Temple's bound for H₁₂¹¹⁺ as a twisted hexagonal prism

Nuclei 1–6 (charge 1) are at height z = 0.6, 1.5 from the z axis, at azimuths 7.5°, 67.5°, …, 307.5°; nuclei 7–12 (charge 1) are at height z = −0.6, 1.5 from the z axis, at azimuths −7.5°, 52.5°, …, 292.5°. They are held fixed. An electron in ℝ³, at distances r₁, …, r₁₂ from them, has H = −½Δ − 1/r₁ − … − 1/r₁₂ in atomic units. We enclose its ground energy E from a trial function's mean ⟨H⟩ and variance σ².

Bounds are rounded outwards (lower ones down, upper ones up), and gaps come from the printed numbers. Each basis's ⟨H⟩ and Eckart's numerator are rounded up, and ρ and Eckart's denominator down.

The point group D₆ makes all 12 sites equivalent. The distances, which the sums use unrounded, are
site | to 1–12 | others' charge/distance, summed | ⟨H⟩ in its 1s orbital
1 | 1.26, 1.5 (×2), 1.66, 2.19, 2.60 (×2), 2.67, 3, 3.02, 3.21 | 5.31 | −5.39

The ground state has no node, so the group leaves it unchanged, and all trial functions below are invariant too. If ρ is at most the next level of that symmetry, then ⟨(H−E)(H−ρ)⟩ ≥ 0, so E ≥ ⟨H⟩ − σ²/(ρ − ⟨H⟩) once ⟨H⟩ < ρ. Birman–Schwinger with N Sturmian shells on each of the 12 sites and a bounded tail certifies these floors under the first three such levels:
N | lowest | second | third | time
2 | −11.1 | −9.13 | −8.85 | 40 ms
4 | −7.00 | −5.25 | −4.50 | 40 ms
6 | −6.72 | −4.77 | −4.11 | 80 ms
8 | −6.71 | −4.73 | −4.09 | 0.2 s
12 | −6.70 | −4.73 | −4.09 | 1.9 s
16 | −6.695 | −4.720 | −4.081 | 14 s
So take ρ = −4.72.

As a first trial function u, add up
10e^(−0.8rᵢ²) + 6e^(−5rᵢ²) for i = 1–12.
With T = −½Δ and V = T − H, normalized u has ⟨T⟩ = 0.63, ⟨V⟩ = 7.04, ‖Tu‖² = 1.50, 2⟨Tu,Vu⟩ = 11.25 and ⟨V²⟩ = 51.86. So ⟨H⟩ is in [−6.41, −6.40] and σ² = ‖Hu‖² − ⟨H⟩² ≈ 1.50 − 11.25 + 51.86 − 41.04, from unrounded integrals, is at most 1.08, which gives E ≥ −6.41 − 1.08/1.68 ≥ −7.06.

Now give each site Gaussians with exponents 0.04×2.5ʲ, j = 0–31 for s, 1–10 for p, 1–6 for d and 2–4 for f, and keep their combinations of that symmetry; the interval integrals take 65 s. Temple uses the Ritz vector, and Lehmann's bound is Temple's maximized over the basis, which grows in j or in angular momentum, whichever gives the smaller σ². The split is the percentage of σ² within 0.1 of a site, from 0.1 to 1, and beyond 1 (uncertified).
basis | size | ⟨H⟩ | σ² ≤ | split | Temple | Lehmann | its gap/(−E)
s, j≤3 | 4 | −6.373 | 1.48 | 24/52/24 | −7.27 | −7.22 | 13%
sp, j≤3 | 13 | −6.645 | 0.703 | 41/50/9 | −7.02 | −6.94 | 4.4%
sp, j≤6 | 25 | −6.678 | 0.383 | 71/18/11 | −6.88 | −6.85 | 2.6%
sp, j≤10 | 41 | −6.6796 | 0.142 | 43/27/30 | −6.753 | −6.735 | 0.83%
spd, j≤10 | 71 | −6.6929 | 0.0567 | 97/1/2 | −6.722 | −6.704 | 0.17%
spd, j≤15 | 76 | −6.69296 | 0.00712 | 80/9/11 | −6.6966 | −6.6962 | 0.048%
spd, j≤20 | 81 | −6.692965 | 0.00219 | 34/29/37 | −6.69408 | −6.69370 | 0.011%
spdf, j≤20 | 102 | −6.693065 | 0.000689 | 86/8/6 | −6.69342 | −6.69339 | 0.0049%
spdf, j≤25 | 107 | −6.6930657 | 0.000165 | 42/33/25 | −6.693150 | −6.693135 | 0.0010%
spdf, j≤31 | 113 | −6.6930657 | 0.000113 | 14/49/37 | −6.693123 | −6.693107 | 0.00062%
In the last row Temple's bound is 0.000113/1.97 ≈ 5.7×10⁻⁵ under ⟨H⟩, and beats the Sturmian floor −6.695.

Raising the top exponent from 381 to 37253 divides σ² by 8.0 and lifts Temple's bound by 0.025, while the unrounded ⟨H⟩ moves by 6×10⁻⁶. In the row spd, j≤10, Lehmann's vector cuts Temple's error, measured from −6.6930657, 2.6-fold although only 55% of it is the wanted state; 45% is the last row's second Ritz state, at −4.72.

Leaving out some of the 113 functions moves the two unrounded bounds as follows:
left out | ⟨H⟩ rises by | Lehmann falls by
j>10 | 5.5×10⁻⁶ | 0.0033
exponents up to 0.1 | 1.7×10⁻⁶ | 5.2×10⁻⁶
p | 0.0018 | 0.0096
d | 0.0019 | 0.0022
f | 0.00010 | 0.00024

The second level's floor from N = 2, −9.13, is under E itself and can't serve as ρ. With ρ = −5.25 from N = 4, Temple's last gap would be 7.8×10⁻⁵ in place of 5.7×10⁻⁵. Ignoring symmetry, ρ couldn't exceed the first excited level, about −6.058 (uncertified), which would widen the gap at least 3.1-fold. Lehmann's method with two levels under ρ = −4.09 gives E ≥ −6.693097. Its floor for the second level of this symmetry, with the second Ritz value, puts that level in [−4.71924, −4.71827], which is [1.9738, 1.9749] above E. By Eckart's inequality, at most (⟨H⟩ − E)/(ρ − E) ≤ 3.2×10⁻⁵/1.97 ≤ 1.7×10⁻⁵ of the last Ritz vector's squared norm lies outside the true state. Altogether −6.693097 ≤ E ≤ −6.6930657.